The one-dimensional soft-Coulomb model of H₄

Four electrons on a continuous line repel by w(r) = 1/√(r² + 0.25), in atomic units. Fixed nuclei of charges 1, 1, 1 and 1 at x = −4.5, −1.5, 1.5 and 4.5 attract each with v(x) = −1/√((x + 4.5)² + 0.25) − 1/√((x + 1.5)² + 0.25) − 1/√((x − 1.5)² + 0.25) − 1/√((x − 4.5)² + 0.25). E is the lowest singlet. Nuclear repulsion is not included.

Bounds, including those on v, orbital energies and Onsager's cost, are rounded outwards (lower ones down, upper ones up). Gaps come from the printed numbers.

Cutting the line at ±11 with Neumann conditions can only lower E, and v ≥ −0.403 outside. With one, two, three or four electrons out there, their repulsion dropped and the rest bounded as below, the energy is at least −5.162 − 0.403 = −5.565, −3.848 − 2 × 0.403 = −4.654, −2.126 − 3 × 0.403 = −3.335 or −4 × 0.403 = −1.612. So a lower bound for |x| < 11 holds on the whole line, up to −5.565.

At the nuclei, v(1.5) = −1/√36.25 − 1/√9.25 − 2 − 1/√9.25 = −2.824 and v(4.5) = −1/√81.25 − 1/√36.25 − 1/√9.25 − 2 = −2.606. Inside the cuts, orbitals 1 to 4 have energies of at least −2.126, −1.995, −1.800, −1.750. Dropping w gives E ≥ −2 × 2.126 − 2 × 1.995 = −8.242.

Onsager: w is positive definite, so the four electrons with countercharges 0.7, 0.8, 0.8 and 0.7 at −4.5, −1.5, 1.5 and 4.5 have energy ≥ 0, self-terms included. In place of their repulsion, v becomes −0.3/√((x + 4.5)² + 0.25) − 0.2/√((x + 1.5)² + 0.25) − 0.2/√((x − 1.5)² + 0.25) − 0.3/√((x − 4.5)² + 0.25), at a cost of ½(4 + 0.7² + 0.8² + 0.8² + 0.7²)w(0) + 1.76w(3) + 1.12w(6) + 0.49w(9) ≤ 7.080. The new levels inside the cuts give E ≥ −2 × 0.469 − 2 × 0.423 − 7.080 = −8.864, worse than dropping w.

A preliminary trial state gives E ≤ −6.12. Bazley's inequality w ≥ P[P(w + c)⁻¹P]⁻¹P − c holds for any projection P and shift c > 0. If P keeps the orbital products with energy under the cutoff −6.12 + 6c, all others stay at or above −6.12, and a finite matrix gives the bound. Projected singly, the pairs in the orbitals (1,1,2,2), even or odd under exchange, would trade means for harmonic means:
pair | number | ⟨w⟩ | 1/⟨1/(w + 0.1)⟩ − 0.1
(1,1) even | 1 | 0.766 | 0.507
(1,2) odd | 3 | 0.660 − 0.337 ≈ 0.323 | 0.281
(1,2) even | 1 | 0.660 + 0.337 ≈ 0.997 | 0.693
(2,2) even | 1 | 0.632 | 0.370
First order is about −8.242 + 0.766 + 3 × 0.323 + 0.997 + 0.632 ≈ −4.878. The cutoff −5.52 keeps 262 singlets and gives −6.156. The best trial state's main configurations in the first eight orbitals have these uncertified weights.
orbitals | energy | in that matrix's lowest state | in the best trial state
(1,2,2,3) | −2.126 − 2 × 1.995 − 1.800 = −7.916 | 0.1889 | 0.1852
(1,1,2,4) | −2 × 2.126 − 1.995 − 1.750 = −7.997 | 0.1722 | 0.1665
(1,1,3,3) | −2 × 2.126 − 2 × 1.800 = −7.852 | 0.1411 | 0.1404
(1,2,3,4) | −2.126 − 1.995 − 1.800 − 1.750 = −7.671 | 0.1335 | 0.1340
(1,1,2,2) | −2 × 2.126 − 2 × 1.995 = −8.242 | 0.1123 | 0.1064
(2,2,4,4) | −2 × 1.995 − 2 × 1.750 = −7.490 | 0.0614 | 0.0650
(1,3,4,4) | −2.126 − 1.800 − 2 × 1.750 = −7.426 | 0.0488 | 0.0528
all others | – | 0.1418 | 0.1497

Rayleigh–Ritz with walls at ±11 gives upper bounds, and gaps are relative to w's effect, 2.09.
c | cutoff | Neumann states | lower | upper | gap | time
0.1 | −5.52 | 262 | −6.1552 | −6.1458 | 0.45% | 90 ms
0.3 | −4.32 | 862 | −6.1512 | −6.1479 | 0.16% | 0.37 s
So −6.1512 ≤ E ≤ −6.1479. The trial state has ⟨Σw⟩ ≈ 1.62 and largest natural occupations 1.470, 1.305, 0.697, 0.519, with 1.01, 0.99, 0.99 and 1.01 electrons nearest to x = −4.5, −1.5, 1.5 and 4.5.

Moving the four nuclei gives:
spacings | nuclear repulsion | that plus E
2, 2, 2 | 3w(2) + 2w(4) + w(6) = 2.1174 | [−4.910, −4.890]
2.5, 2.5, 2.5 | 3w(2.5) + 2w(5) + w(7.5) = 1.7077 | [−4.782, −4.768]
3, 3, 3 | 3w(3) + 2w(6) + w(9) = 1.42952 | [−4.7217, −4.7183]
3.5, 3.5, 3.5 | 3w(3.5) + 2w(7) + w(10.5) = 1.2286 | [−4.7052, −4.7032]
4.5, 4.5, 4.5 | 3w(4.5) + 2w(9) + w(13.5) = 0.9585 | [−4.70206, −4.70163]
The total rises at each step outwards.